An exciton in a polarizable monolayer in a magnetic field

The Rytova–Keldysh attraction with screening length r₀ = 25 is v = ∫₀^∞ e^(−t) dt/√(r² + 625t²). In excitonic units the relative motion in the continuum plane has H = −½∇² + V, with V = −v + 0.125r² for equal masses and zero pseudomomentum in a field B = 1. Enclose E, the lowest level with angular momentum m = 2.

Bounds are rounded outwards (lower ones down, upper ones up), and coefficients so as to lower each tangent and raise the parabola. Gaps and percentages come from the printed numbers.

On radial functions, with measure r dr, H = −½(d²/dr² + (1/r)d/dr) + 2/r² + V. Near 0, v ≈ 0.04 ln(28.07/r) + 0.0016r, and far out v ≈ 1/r − 625/r³. Since V ≥ −1/r, the Coulomb level with no nodes, n = 5/2, gives E ≥ −1²/(2·2.5²) = −2/25. V is convex in 1/r, so it lies above its tangent at r = 2.2, 1.746 − 2.744/r. Hence E ≥ 1.746 − 2.744²/(2·2.5²) ≥ 1.143. V is concave in r², so it lies below the parabola −0.1186 + 0.128r² that touches at r = 2.5. Its frequency is ω = √0.256, so E ≤ −0.1186 + 3ω ≤ 1.3993.

The positive function ψ = r² (r + 87)^(3915) exp(−45.0035r) has
  Hψ/ψ = V − 1012.657506125 + 0.00875/r + 176301.2025/(r + 87) − 7661655/(r + 87)².
Interval arithmetic shows that this exceeds 1.388 everywhere, so by Barta's theorem E does too.
Some values, each from the unrounded v:
r | r·v | V | tangent | parabola | Hψ/ψ
0.07 | 0.0168 | −0.239 | −37.5 | −0.118 | 1.44
0.2 | 0.0396 | −0.193 | −12.0 | −0.113 | 1.39
0.6 | 0.0929 | −0.110 | −2.83 | −0.0725 | 1.40
1 | 0.135 | −0.00992 | −0.998 | 0.00940 | 1.40
2 | 0.217 | 0.391 | 0.374 | 0.393 | 1.39
4 | 0.334 | 1.92 | 1.06 | 1.93 | 1.43
6 | 0.419 | 4.43 | 1.29 | 4.49 | 1.64
10 | 0.538 | 12.4 | 1.47 | 12.7 | 3.04

Temple's E ≥ ⟨H⟩ − variance/(ρ − ⟨H⟩) needs a floor ρ under all but one level of m = 2. The tangent at r = 2.6, with n = 7/2, gives 2.472 − 4.489²/(2·3.5²) ≥ 1.649. Counting nodes in a staircase below V gives ρ = 2.369. The trial φ = r² (1 + 1.6r)exp(−1.6r) has Hφ = r² (7.68 − 2.048r)exp(−1.6r) + Vφ, so ⟨H⟩ ≈ 0.7680 − 0.1054 + 0.7910 = 1.4536, the first term being kinetic, with variance 0.141. Subtracting 0.141/0.915 gives E ≥ 1.29.

Lehmann's and Ritz's bounds from r² (1 + αr)exp(−αr), with a geometric sequence of α chosen afresh in each row. The moments (uncertified) are Ritz's, and the variance is that of the mixture with the highest Temple bound. Gaps are relative to the last ⟨v⟩.
functions | first α | ratio | ⟨r⟩ | ⟨v⟩ | variance | lower | upper | gap/⟨v⟩ | seconds, given the α
1 | 1.6 | – | 2.36 | 0.105 | 0.14 | 1.29 | 1.46 | 1.6 | 0.004
2 | 2 | 1.2 | 2.30 | 0.106 | 0.054 | 1.363 | 1.411 | 0.46 | 0.007
3 | 1.4 | 1.2 | 2.35 | 0.105 | 0.023 | 1.381 | 1.402 | 0.20 | 0.007
5 | 1 | 1.3 | 2.34 | 0.105 | 0.011 | 1.3905 | 1.3973 | 0.065 | 0.01
8 | 2 | 1.2 | 2.33 | 0.105 | 9.9e-4 | 1.39508 | 1.39542 | 0.0032 | 0.01
12 | 1 | 1.2 | 2.34 | 0.105 | 4.5e-5 | 1.395347 | 1.395374 | 2.6e-4 | 0.02
17 | 0.9 | 1.2 | 2.33 | 0.105 | 1.7e-6 | 1.3953693 | 1.3953710 | 1.6e-5 | 0.05

So 1.3953693 ≤ E ≤ 1.3953710. Half of the variance comes from r < 2.3 with one function, and from r < 4.7 with 17. Relative to ⟨v⟩, the earlier lower bounds fall short of the best upper one by 1410% (Coulomb), 240% (tangent) and 7.0% (Barta).

Varying r₀:
r₀ | tangent | parabola | lower | upper
8.75 | 1.054 | 1.3144 | 1.30514 | 1.30517
17.5 | 1.117 | 1.3742 | 1.36891 | 1.36895
25 | 1.143 | 1.3993 | 1.39536 | 1.39538
35 | 1.164 | 1.4192 | 1.41631 | 1.41635
70 | 1.196 | 1.4506 | 1.44869 | 1.44872